Where the heavier nuclei go in LiH₆⁸⁺ as a piece of the body-centred cubic lattice

Sites 1–7 are fixed at (0,1,1), (1,0,0), (1,2,0), (1,2,2), (2,1,1), (2,3,1) and (3,2,2), in units of 1.4/√3. Arrangement I has Li on 1; II has Li on 2; III has Li on 3; IV has Li on 5. The other sites hold protons. An electron in ℝ³ has H = −½Δ − Σ Zᵢ/rᵢ in atomic units, Zᵢ being the 7 charges and rᵢ its distances to them. How do I, II, III and IV rank by the ground energy E, and by E + U with the nuclear repulsion U?

Bounds are rounded outwards (lower ones down, upper ones up). Differences and the percentage come from the printed bounds.

First, each one's point group, its repulsion, and the upper bound from an atomic orbital exp(−Zᵢrᵢ) on the best site:
I (C₁): U = 16/1.4 + 7/√(7.84/3) + 5/√(15.68/3) + 4/√(21.56/3) + 1/2.8 is in [19.79497, 19.79498]. Site 1 feels the potential 3/1.4 + 1/1.62 + 1/2.29 + 1/2.68 ≈ 3.57, and gives E ≤ −8.06.
II (C₁): U = 14/1.4 + 7/√(7.84/3) + 5/√(15.68/3) + 4/√(21.56/3) + 3/2.8 is in [19.08069, 19.08070]. Site 2 feels the potential 2/1.4 + 1/1.62 + 1/2.29 + 1/2.68 + 1/2.8 ≈ 3.21, and gives E ≤ −7.71.
III (C₁): U = 16/1.4 + 9/√(7.84/3) + 5/√(15.68/3) + 2/√(21.56/3) + 1/2.8 is in [20.28611, 20.28612]. Site 3 feels the potential 3/1.4 + 2/1.62 + 1/2.29 ≈ 3.81, and gives E ≤ −8.31.
IV (C₂): U = 18/1.4 + 9/√(7.84/3) + 3/√(15.68/3) + 2/√(21.56/3) + 1/2.8 is in [20.83986, 20.83987]. Site 5 feels the potential 4/1.4 + 2/1.62 ≈ 4.09, and gives E ≤ −8.59.

By Lieb's monotonicity theorem, E can't fall if none of the 21 distances shrinks. No matching of equal nuclei does that for any two of I, II, III and IV.

Write E = −k²/2. Relative to −½Δ + k²/2, each k/rᵢ has the eigenvalue 1/n on the nth shell of Sturmians (hydrogen orbitals with exponent k) about its site. Raising these to 1/(N+1) past shell N can only strengthen the attraction, and dropping them only weaken it, so finite matrices enclose E (Birman–Schwinger). The table has these enclosures, and how many of the 6 pairs they order.
N | I | II | III | IV | by E | by E+U | time
2 | [−12.6, −5.1] | [−12.6, −4.9] | [−12.6, −5.2] | [−12.6, −5.3] | 0 | 0 | 70 ms
4 | [−9.21, −6.97] | [−9.10, −6.51] | [−9.26, −7.29] | [−9.36, −7.61] | 0 | 0 | 0.2 s
6 | [−8.51, −7.64] | [−8.25, −7.19] | [−8.68, −8.00] | [−8.88, −8.33] | 1 | 1 | 0.7 s
8 | [−8.32, −7.91] | [−8.01, −7.50] | [−8.53, −8.20] | [−8.76, −8.49] | 3 | 3 | 4.5 s

N = 8 leaves open I/II, I/III, III/IV in E, and I/II, I/III, III/IV in E + U. The ground state is invariant under its point group, and the same shells give a floor ρ under the second invariant level. So an invariant Gaussian trial function with variance σ² has Temple's E ≥ ⟨H⟩ − σ²/(ρ − ⟨H⟩).
I: 791 functions (28 s) give E ≤ ⟨H⟩ ≤ −8.153529 and σ² ≤ 0.000409; with ρ = −5.93, E(I) ≥ −8.153529 − 0.000409/2.223529 ≥ −8.15372.
II: 791 functions (29 s) give E ≤ ⟨H⟩ ≤ −7.799543 and σ² ≤ 0.000415; with ρ = −5.92, E(II) ≥ −7.799543 − 0.000415/1.879543 ≥ −7.79977.
III: 791 functions (28 s) give E ≤ ⟨H⟩ ≤ −8.393742 and σ² ≤ 0.000394; with ρ = −5.88, E(III) ≥ −8.393742 − 0.000394/2.513742 ≥ −8.39390.
IV: 408 functions (16 s) give E ≤ ⟨H⟩ ≤ −8.646751 and σ² ≤ 0.000414; with ρ = −5.79, E(IV) ≥ −8.646751 − 0.000414/2.856751 ≥ −8.64690.

With the best bounds above, the differences in E are III − IV in [0.25285, 0.25316], I − III in [0.24002, 0.24038] and II − I in [0.35375, 0.35418]. So IV < III < I < II. The widest enclosure is 0.027% of the least difference between IV and II, 0.846981. The differences in E + U are I − II in [0.36009, 0.36054], III − I in [0.25075, 0.25113] and IV − III in [0.30058, 0.30091]. So II < I < III < IV.